Raising a 2-RDM bound without knowing the answer: 10 electrons in 8 orbitals of the molecule C=C=COCl

The molecule C₃H₃ClO (SMILES C=C=COCl, with its heavy atoms numbered from the left). Its heavy atoms lie in the xy plane. Bond lengths in Å: C1–C2, C2–C3 1.30. We keep 10 electrons in 8 localized RHF/6-31G orbitals, and freeze the other 36. Filled in the mean field: 1 = σ(C1–C2), 2 = sp(O), 3 = pz(O), 4 = πz(C2–C3), 5 = π(C1–C2). Empty: 6 = π*(C1–C2), 7 = πz*(C2–C3), 8 = σ*(C1–C2).

H = Σ h_pq E_pq + ½ Σ (pq|rs)(E_pq E_rs − δ_qr E_ps), where E_pq = a_p†a_q + b_p†b_q, and a and b annihilate up and down electrons. Our bounds are for this finite model, defined by these rounded integrals, with h_pq = h_qp, (pq|rs) = (qp|rs) = (rs|pq) and all others zero. Repulsion integrals under 5 were replaced by their mean field. All energies are in millihartree.
h11 = −4102, h22 = −4271, h33 = −3966, h44 = −3321, h55 = −3202, h66 = −2977, h77 = −3136, h88 = −2693, h12 = 2, h15 = 24, h18 = 222, h25 = −3, h26 = −26, h28 = −7, h34 = −39, h37 = −103, h47 = −170, h56 = 329, h68 = −7
(11|11) = 759, (11|22) = 162, (11|33) = 182, (11|44) = 378, (11|55) = 518, (11|66) = 529, (11|77) = 418, (11|88) = 699, (22|22) = 907, (22|33) = 726, (22|44) = 243, (22|55) = 165, (22|66) = 168, (22|77) = 272, (22|88) = 160, (33|33) = 769, (33|44) = 274, (33|55) = 183, (33|66) = 187, (33|77) = 302, (33|88) = 179, (44|44) = 468, (44|55) = 336, (44|66) = 355, (44|77) = 474, (44|88) = 372, (55|55) = 454, (55|66) = 472, (55|77) = 356, (55|88) = 508, (66|66) = 513, (66|77) = 380, (66|88) = 543, (77|77) = 503, (77|88) = 414, (88|88) = 697
(14|14) = 22, (15|15) = 67, (16|16) = 28, (17|17) = 29, (18|18) = 145, (23|23) = 106, (27|27) = 7, (34|34) = 6, (37|37) = 28, (45|45) = 9, (46|46) = 8, (47|47) = 138, (48|48) = 14, (56|56) = 140, (57|57) = 8, (58|58) = 29, (67|67) = 11, (68|68) = 46, (78|78) = 27
(11|18) = −13, (11|26) = −9, (11|34) = −23, (11|37) = −38, (11|47) = 132, (11|56) = −14, (22|15) = −5, (22|18) = −16, (22|25) = −10, (22|26) = 24, (22|28) = 7, (22|34) = 7, (22|37) = 100, (22|47) = −55, (22|56) = −30, (33|15) = −7, (33|18) = −20, (33|26) = 16, (33|34) = 12, (33|37) = 99, (33|47) = −60, (33|56) = −35, (44|18) = −71, (44|25) = 7, (44|37) = −34, (44|56) = −89, (55|18) = −5, (55|26) = −8, (55|34) = −15, (55|37) = −28, (55|47) = 83, (55|56) = −7, (66|18) = −8, (66|26) = −9, (66|34) = −16, (66|37) = −31, (66|47) = 91, (66|56) = −8, (77|18) = −81, (77|25) = 6, (77|37) = −32, (77|56) = −91, (88|26) = −10, (88|34) = −22, (88|37) = −37, (88|47) = 127
(13|17) = −5, (13|78) = 5, (14|17) = 24, (14|48) = −16, (14|78) = −23, (15|16) = −7, (15|68) = 51, (16|58) = 28, (16|68) = −5, (17|48) = −19, (17|78) = −26, (18|34) = 6, (18|37) = 10, (18|47) = −37, (18|56) = 109, (23|27) = 25, (25|56) = −5, (34|47) = −24, (37|47) = −10, (37|56) = 9, (45|46) = −8, (45|57) = 7, (45|67) = −8, (46|57) = −8, (46|67) = 8, (47|56) = −26, (48|78) = 18, (57|67) = −8

We want a good lower bound on the energy E of the lowest singlet, and will compare with a trial state only at the end. The variational 2-RDM (two-electron reduced density matrix) lower bound, or bootstrap, is a semidefinite program. Its unknowns are the one- and two-body moments (expectation values), and it minimizes ⟨H⟩ under conditions that the true state meets. The moments that it finds, the minimizer, need not be those of any state. They can be taken real, and averaged over spin rotations and the changes of orbitals' signs that leave H unchanged. We start with the sum rules ⟨N⟩ = 10, ⟨E_pq N⟩ = 10⟨E_pq⟩ and ⟨S²⟩ = 0, and with ⟨O†O⟩ ≥ 0 for every O that removes two electrons (the P condition), adds two (Q) or moves one (G). At each step we try further conditions, going on to larger ones, up to a limit, if none gains much. We shortlist them by their results, and from that list keep the cheapest that gains at least half as much as the best.

For orbital 1, say, α1 = a1†a1, β1 = b1†b1, α1′ = 1 − α1, n1 = E11, m1 = 2 − n1, S1 is its spin, and s1 and d1 project on single and double occupation. Numbers are computed in floating point unless they are called proved. Proved bounds are rounded outwards. Unproved energies and gains can be off by 1 in their last digit, as we round them so that they add up. Working uses the printed numbers, an expectation value given without working uses the unrounded moments, and a 0 may be a small number rounded.

Step 1. P, Q and G give −22199.877. We show a few of the moments, rounded, in units of 10⁻⁴.
moment | meaning | minimizer
n6 | electrons in π*(C1–C2) | 695
m5 | holes in π(C1–C2) | 688
n7 | electrons in πz*(C2–C3) | 661
m4n7 | holes in πz(C2–C3) times electrons in πz*(C2–C3) | 1274
m5n6 | holes in π(C1–C2) times electrons in π*(C1–C2) | 1274
m1n8 | holes in σ(C1–C2) times electrons in σ*(C1–C2) | 229
S6·S8 | spin correlation of π*(C1–C2) and σ*(C1–C2) | −54
S1·S5 | spin correlation of σ(C1–C2) and π(C1–C2) | −47
S1·S8 | spin correlation of σ(C1–C2) and σ*(C1–C2) | −41
E74² | a pair from πz(C2–C3) to πz*(C2–C3) | −3389
E65² | a pair from π(C1–C2) to π*(C1–C2) | −3304
E81E65 | electrons from σ(C1–C2) to σ*(C1–C2) and from π(C1–C2) to π*(C1–C2) | −1602

Erdahl's T1 condition is ⟨O†O + OO†⟩ ≥ 0 for any sum O of products of three annihilators. The three-body terms cancel. T2 is like T1, but for products of a creator followed by two annihilators. The negative eigenvalues of the whole T1 matrix, over spin orbitals, add up to −959 in those units, with most weight on products of the orbitals 467 (12%), 457 (7%), 158 (6%) and 147 (6%). Those of T2 add up to −4672, led by 7†47 (4%), 4†47 (4%), 5†47 (4%) and 6†47 (3%).

To find the numbered tests, we scan thousands of simple inequalities at the minimizer, and pick a few that it breaks, favouring short ones with a large estimated gain.

(1) This tests the amplitude for moving two electrons from πz(C2–C3) and π*(C1–C2) to π(C1–C2) and πz*(C2–C3) with the T2 operators u = b7†a4a7, v = b7†a5a6 and w = b6†a5a7, writing (u,v) for ⟨u†v + vu†⟩.
(u,u) = ⟨α4α7β7′ + α4′α7′β7⟩ = ⟨α7 − α4′α7 + α4′β7 − α7β7⟩ = 331 − 318 + 319 − 325 = 7
(v,v) = ⟨α5α6β7′ + α5′α6′β7⟩ = ⟨α6 − α5′α6 + α5′β7 − α6β7⟩ = 347 − 329 + 31 − 46 = 3
(w,w) = ⟨α5β6′α7 + α5′β6α7′⟩ = ⟨α7 + α5′β6 − α5′α7 − β6α7⟩ = 331 + 308 − 39 − 46 = 554
(u,v) = ⟨a4†a7†a6a5⟩ = −8
(u,w) = ⟨−a5†b7†b6a4⟩ = −128
(v,w) = ⟨−a7†b7†b6a6⟩ = −44
For O = 5u + 3v + w, (O,O) = 25(7) + 9(3) + 554 + 30(−8) + 10(−128) + 6(−44) = −1028, which is impossible.

(2) The spin of σ*(C1–C2) can't pair fully with σ(C1–C2) and π*(C1–C2) at once. They have spin j ≤ 1, and its product with a spin ½ is at least −(j + 1)/2. So S8·(S1 + S6) ≥ −s8.
⟨s8 + S1·S8 + S6·S8⟩ = 78 + (−41) + (−54) = −17, which is impossible.

T2′ extends T2 by letting each of its two squares add its own single annihilators, on any of the same orbitals, to O. Braces limit O to some orbitals. Three sets in braces give the orbitals for each of O's three factors. We can ask that a few orbitals have a positive reduced density matrix, with only the electron numbers and spins that the other orbitals can complete. Its higher moments are new unknowns, shared with any other condition on those orbitals.
A condition's cost is its number of Lagrange multipliers: one for an equation or inequality, and r(r + 1)/2 for each spin block with r rows, which makes 6304 for P, Q and G. Its least eigenvalue is that of its matrix at the current minimizer, in the moments' units, with a row for each distinct product of operators. Its gain is the rise in the bound when we add it and solve again. A density matrix has a row for each allowed state. Higher moments are chosen to make the least eigenvalue as large as possible, even where kept conditions share them.
To search for good orbitals for a type of condition, we estimate the gains of many choices, solve with up to three of the most promising, and list the best. Other candidates may just take the orbitals of a numbered test. In all we solve with 13 conditions, and list 9.
condition | cost | least eigenvalue | gain
(2) alone | 1 | – | 0.133
(1) alone | 1 | – | 0.659
density matrix of {1,6,8} | 105 | −0.89 | 0.417
T2 on {6,7}†{4,5}{6,7} | 172 | −40 | 0.878
density matrices of {1,5,8}, {1,6,8} and {1,7,8} | 315 | −1.1 | 0.739
T2 on {3,4,7}†{4,7}{5,6} | 378 | −54 | 0.706
T2′ on {1,6,8} | 606 | −14 | 0.377
T1 on {1,3,4,7,8} | 875 | −27 | 1.413
density matrix of {1,4,7,8} | 902 | −0.95 | 2.065
We keep T1 on {1,3,4,7,8}, and the bound rises to −22198.464.

Step 2. From here on we mostly pick moments that have changed a lot, or that a test below depends on.
moment | meaning | last minimizer | minimizer
n7 | electrons in πz*(C2–C3) | 661 | 639
S1·S6 | spin correlation of σ(C1–C2) and π*(C1–C2) | 23 | 26
S5·S7 | spin correlation of π(C1–C2) and πz*(C2–C3) | −12 | 1
S6·S8 | spin correlation of π*(C1–C2) and σ*(C1–C2) | −54 | −35
E61² | a pair from σ(C1–C2) to π*(C1–C2) | −191 | −364

The negative eigenvalues of T1 add up to −717, led by 457 (14%), 467 (13%), 168 (9%) and 456 (8%). Those of T2 add up to −3686, led by 4†47 (4%), 7†47 (4%), 5†56 (4%) and 5†47 (4%).

(3) This tests the amplitude for moving two electrons from πz(C2–C3) and π*(C1–C2) to π(C1–C2) and πz*(C2–C3) with the T2 operators u = b7†a4a7, v = b7†a5a6 and w = b6†a5a7.
(u,u) = ⟨α4α7β7′ + α4′α7′β7⟩ = ⟨α7 − α4′α7 + α4′β7 − α7β7⟩ = 319 − 303 + 303 − 314 = 5
(v,v) = ⟨α5α6β7′ + α5′α6′β7⟩ = ⟨α6 − α5′α6 + α5′β7 − α6β7⟩ = 340 − 321 + 49 − 43 = 25
(w,w) = ⟨α5β6′α7 + α5′β6α7′⟩ = ⟨α7 + α5′β6 − α5′α7 − β6α7⟩ = 319 + 299 − 48 − 43 = 527
(u,v) = ⟨a4†a7†a6a5⟩ = −10
(u,w) = ⟨−a5†b7†b6a4⟩ = −103
(v,w) = ⟨−a7†b7†b6a6⟩ = −64
For O = 5u + 2v + w, (O,O) = 25(5) + 4(25) + 527 + 20(−10) + 10(−103) + 4(−64) = −734, which is impossible.

(4) The spin of π*(C1–C2) can couple to σ(C1–C2) only while that holds one electron, and S1·S6 is −¾ in a singlet and ¼ in a triplet. So S1·S6 ≤ ¼ s1.
⟨¼ s1 − S1·S6⟩ = ¼(68) − 26 = −9, which is impossible.

Doublet or quartet limits O to that spin.
We solve with 16 conditions, and list 11.
condition | cost | least eigenvalue | gain
(4) alone | 1 | – | 0.164
T1 on {1,5,6,8} | 220 | −14 | 0.871
density matrices of {1,4,7}, {1,5,8} and {1,6,7} | 315 | −1.5 | 0.749
T2 on {4,5,6,7}†{7}{4,5,6,7} | 484 | −69 | 0.631
T2′ on {1,5,8} | 606 | −15 | 0.198
density matrix of {4,5,6,7} | 902 | −1.7 | 0.946
density matrix of {1,4,7,8} | 902 | −0.37 | 0.815
T2′ on {4,5,6,7}†{6,7}{4,5,7} | 1588 | −90 | 0.695
density matrices of {1,4,7,8} and {4,5,6,7} | 1804 | −1.7 | 1.452
T1 on {1,4,5,6,7,8} | 2695 | −46 | 2.089
quartet T2 on {1,4,5,6,7,8} | 4095 | −47 | 1.923
We keep the density matrices of {1,4,7,8} and {4,5,6,7}, and the bound rises to −22197.012.

Step 3.
moment | meaning | last minimizer | minimizer
d8 | σ*(C1–C2) doubly occupied | 37 | 32
m4n6 | holes in πz(C2–C3) times electrons in π*(C1–C2) | 184 | 47
m5n7 | holes in π(C1–C2) times electrons in πz*(C2–C3) | 193 | 53
E65² | a pair from π(C1–C2) to π*(C1–C2) | −3291 | −3303
E45E76 | electrons from π(C1–C2) to πz(C2–C3) and from π*(C1–C2) to πz*(C2–C3) | −25 | 4

The negative eigenvalues of T1 add up to −164, led by 148 (10%), 158 (9%), 178 (9%) and 168 (8%). Those of T2 add up to −795, led by 6†18 (4%), 5†56 (4%), 6†56 (4%) and 5†18 (4%).

(5) This tests the amplitude for moving two electrons from π(C1–C2) and π*(C1–C2) to σ(C1–C2) and σ*(C1–C2) with the T1 operators u = a1a8b8, v = a4b7a8 and w = a5b6a8.
(u,u) = ⟨α1α8β8 + α1′α8′β8′⟩ = ⟨α1′ − α1′α8 − α1′β8 + α8β8⟩ = 73 − 64 − 39 + 32 = 2
(v,v) = ⟨α4β7α8 + α4′β7′α8′⟩ = ⟨α4′ − α4′β7 − α4′α8 + β7α8⟩ = 308 − 298 − 6 + 13 = 17
(w,w) = ⟨α5β6α8 + α5′β6′α8′⟩ = ⟨α5′ − α5′β6 − α5′α8 + β6α8⟩ = 333 − 298 − 18 + 33 = 50
(u,v) = ⟨−a1†b8†b7a4⟩ = −4
(u,w) = ⟨−a1†b8†b6a5⟩ = 20
(v,w) = ⟨a4†b7†b6a5⟩ = 1
For O = 3u + v − w, (O,O) = 9(2) + 17 + 50 + 6(−4) − 6(20) − 2(1) = −61, which is impossible.

(6) This tests the amplitude for moving two electrons from π(C1–C2) and π*(C1–C2) to σ(C1–C2) and σ*(C1–C2) with the T2 operators u = b7†a1a8, v = b7†a5a6 and w = b7†a4a7.
(u,u) = ⟨α1β7′α8 + α1′β7α8′⟩ = ⟨α8 + α1′β7 − α1′α8 − β7α8⟩ = 72 + 11 − 64 − 13 = 6
(v,v) = ⟨α5α6β7′ + α5′α6′β7⟩ = ⟨α6 − α5′α6 + α5′β7 − α6β7⟩ = 334 − 320 + 14 − 20 = 8
(w,w) = ⟨α4α7β7′ + α4′α7′β7⟩ = ⟨α7 − α4′α7 + α4′β7 − α7β7⟩ = 320 − 298 + 298 − 299 = 21
(u,v) = ⟨a1†a8†a6a5⟩ = −10
(u,w) = ⟨a1†a8†a7a4⟩ = 3
(v,w) = ⟨a4†a7†a6a5⟩ = 1
For O = 5u + 4v − w, (O,O) = 25(6) + 16(8) + 21 + 40(−10) − 10(3) − 8(1) = −139, which is impossible.

We solve with 15 conditions, and list 12.
condition | cost | least eigenvalue | gain
(5) with any coefficients | 6 | −5.7 | 0.223
(6) with any coefficients | 6 | −3.5 | 0.241
T1 on {8}{1,4,5}{6,7,8} | 141 | −6.7 | 0.372
T2 on {7}†{1,4,5}{6,7,8} | 216 | −3.6 | 0.241
density matrices of {1,5,8}, {1,6,7}, {1,6,8} and {4,5,8} | 420 | −0.50 | 0.415
T1 on {1,5,6,7,8} | 875 | −7.8 | 0.711
T2′ on {1,5,6,8}†{1,8}{1,5,6} | 1588 | −7.3 | 0.485
T1 on {1,2,3,5,6,7,8} | 6958 | −7.8 | 0.716
T2′ on {1,5,6,7,8} | 10455 | −15 | 0.934
T2 on {1,4,5,6,7,8}†{1,6,7,8}{1,5,6,7,8} | 12270 | −12 | 0.791
all of T1 | 15792 | −8.5 | 0.912
T2′ on {1,3,4,5,6,8}†{1,5,6,7}{1,4,5,6,8} | 23670 | −21 | 1.204
We keep T1 on {1,5,6,7,8}, and the bound rises to −22196.301.

Step 4.
moment | meaning | last minimizer | minimizer
m4 | holes in πz(C2–C3) | 616 | 606
n6n8 | electrons in π*(C1–C2) times electrons in σ*(C1–C2) | 87 | 79
S4·S5 | spin correlation of πz(C2–C3) and π(C1–C2) | −18 | −13
S5·S6 | spin correlation of π(C1–C2) and π*(C1–C2) | −33 | −39
E81E65 | electrons from σ(C1–C2) to σ*(C1–C2) and from π(C1–C2) to π*(C1–C2) | −1504 | −1525

The negative eigenvalues of T1 add up to −54, led by 168 (10%), 158 (8%), 148 (7%) and 457 (6%). Those of T2 add up to −432, led by 6†56 (5%), 5†56 (4%), 4†47 (3%) and 1†18 (3%).

(7) This tests the amplitude for moving two electrons from πz(C2–C3) and πz*(C2–C3) to σ(C1–C2) and σ*(C1–C2) with the T1 operators u = a1b6a8, v = b1a6a8, w = b4a6a7 and x = a4b6a7.
(u,u) = ⟨α1β6α8 + α1′β6′α8′⟩ = ⟨α1′ − α1′β6 − α1′α8 + β6α8⟩ = 72 − 30 − 61 + 31 = 12
(v,v) = ⟨β1α6α8 + β1′α6′α8′⟩ = ⟨β1′ − β1′α6 − β1′α8 + α6α8⟩ = 72 − 30 − 34 + 8 = 16
(w,w) = ⟨β4α6α7 + β4′α6′α7′⟩ = ⟨β4′ − β4′α6 − β4′α7 + α6α7⟩ = 303 − 12 − 294 + 9 = 6
(x,x) = ⟨α4β6α7 + α4′β6′α7′⟩ = ⟨α4′ − α4′β6 − α4′α7 + β6α7⟩ = 303 − 12 − 296 + 19 = 14
(u,v) = ⟨−a1†b6†b1a6⟩ = 14
(u,w) = 0
(u,x) = ⟨a1†a8†a7a4⟩ = 4
(v,w) = ⟨a8†b1†b4a7⟩ = 4
(v,x) = 0
(w,x) = ⟨−a4†b6†b4a6⟩ = 2
For O = 3u − 3v + 2w − x, (O,O) = 9(12) + 9(16) + 4(6) + 14 − 18(14) + 12(0) − 6(4) − 12(4) + 6(0) − 4(2) = −42, which is impossible.

We solve with 7 conditions, and list 5.
condition | cost | least eigenvalue | gain
(7) alone | 1 | – | 0.021
(7) with any coefficients | 10 | −1.7 | 0.022
T1 on {1,3,4,5,6,7,8} | 6958 | −4.1 | 0.197
all of T1 | 15792 | −4.1 | 0.201
T2 on {1,3,4,5,6,7,8}†{4,5,6}{1,3,5,6,7,8} | 30765 | −9.3 | 0.406
We keep T2 on {1,3,4,5,6,7,8}†{4,5,6}{1,3,5,6,7,8}, and the bound rises to −22195.895.

Step 5.
moment | meaning | last minimizer | minimizer
m1 | holes in σ(C1–C2) | 144 | 141
S4·S6 | spin correlation of πz(C2–C3) and π*(C1–C2) | 3 | −1
S5·S7 | spin correlation of π(C1–C2) and πz*(C2–C3) | 3 | −1
E15E86 | electrons from π(C1–C2) to σ(C1–C2) and from π*(C1–C2) to σ*(C1–C2) | −41 | −45
E81E56 | electrons from σ(C1–C2) to σ*(C1–C2) and from π*(C1–C2) to π(C1–C2) | 340 | 331

The negative eigenvalues of T1 add up to −18, led by 188 (10%), 118 (10%), 477 (8%) and 148 (7%). Those of T2 add up to −107, led by 1†38 (5%), 1†18 (4%), 1†36 (4%) and 8†18 (4%).

(8) This tests the amplitude for moving two electrons from π(C1–C2) and π*(C1–C2) to σ(C1–C2) and σ*(C1–C2) with the T1 operators u = a1a8b8, v = a4b7a8, w = a5b6a8 and x = a4a7b8.
(u,u) = ⟨α1α8β8 + α1′α8′β8′⟩ = ⟨α1′ − α1′α8 − α1′β8 + α8β8⟩ = 5
(v,v) = ⟨α4β7α8 + α4′β7′α8′⟩ = ⟨α4′ − α4′β7 − α4′α8 + β7α8⟩ = 14
(w,w) = ⟨α5β6α8 + α5′β6′α8′⟩ = ⟨α5′ − α5′β6 − α5′α8 + β6α8⟩ = 56
(x,x) = ⟨α4α7β8 + α4′α7′β8′⟩ = ⟨α4′ − α4′α7 − α4′β8 + α7β8⟩ = 12
(u,v) = ⟨−a1†b8†b7a4⟩ = −4
(u,w) = ⟨−a1†b8†b6a5⟩ = 15
(u,x) = ⟨a1†a8†a7a4⟩ = 3
(v,w) = ⟨a4†b7†b6a5⟩ = 3
(v,x) = ⟨−a7†b8†b7a8⟩ = −6
(w,x) = 0
For O = 7u + 2v − 2w − x, (O,O) = 49(5) + 4(14) + 4(56) + 12 + 28(−4) − 28(15) − 14(3) − 8(3) − 4(−6) + 4(0) = −37, which is impossible.

condition | cost | least eigenvalue | gain
(8) with any coefficients | 10 | −0.72 | 0.021
T1 on {8}{1,4,5}{6,7,8} | 141 | −0.88 | 0.029
density matrices of {1,2,5}, {1,2,6}, {2,5,6} and {2,6,7} | 420 | −0.01 | 0.004
all of T1 | 15792 | −1.9 | 0.134
T2′ on {1,2,4,5,6,7,8}†{1,4,6,7,8}{1,4,6,7,8} | 20440 | −3.0 | 0.207
We keep all of T1, and the bound rises to −22195.761.

We stop here, as the conditions' gains have become small next to their total so far.

How much is still missing? The bound has risen by 4.116, while the sum of T2's negative eigenvalues, in units of 10⁻⁴, has gone from −4672 to −53. But that sum can't see what T2 itself misses, so a small one doesn't mean a small gap. To know, we need an upper bound.
A configuration lists the number of electrons in each orbital. The upper bound comes from a trial state, here the lowest singlet eigenvector, at −22195.215. Its main configurations, with their weights rounded down, are 22222000 93.1%, 22202020 2.6%, 22220200 2.5%, 12221101 0.69%, 02222002 0.21%, 22211110 0.18%. So the gap was 4.662 and is now 0.546, with 88% of it closed.

These five additions cost 50111. Leaving out each addition in turn would lose 0.000, 0.140, 0.000, 0.339 and 0.134. So T1 on {1,3,4,7,8}, for one, could now be dropped. For comparison, P, Q and G would leave 1.021 with all of T1 at a cost of 15792, or 0.105 with all of T2′ at a cost of 164856.

For the conditions that we kept, the Lagrange multipliers write H as a constant plus terms with nonnegative expectation values (a sum-of-squares certificate, too long to print). Rounding them and the trial state, checking in exact arithmetic and rounding the result outwards proves −22195.761 ≤ E ≤ −22195.215.
Evaluating the certificate in the trial state shows where the remaining gap is, rounded so as to add up: 0.013 in P, 0.013 in Q, 0.192 in G, 0.062 in the density matrices of {1,4,7,8} and {4,5,6,7}, 0.136 in T2 on {1,3,4,5,6,7,8}†{4,5,6}{1,3,5,6,7,8} and 0.130 in all of T1. The other conditions have under 0.001 each.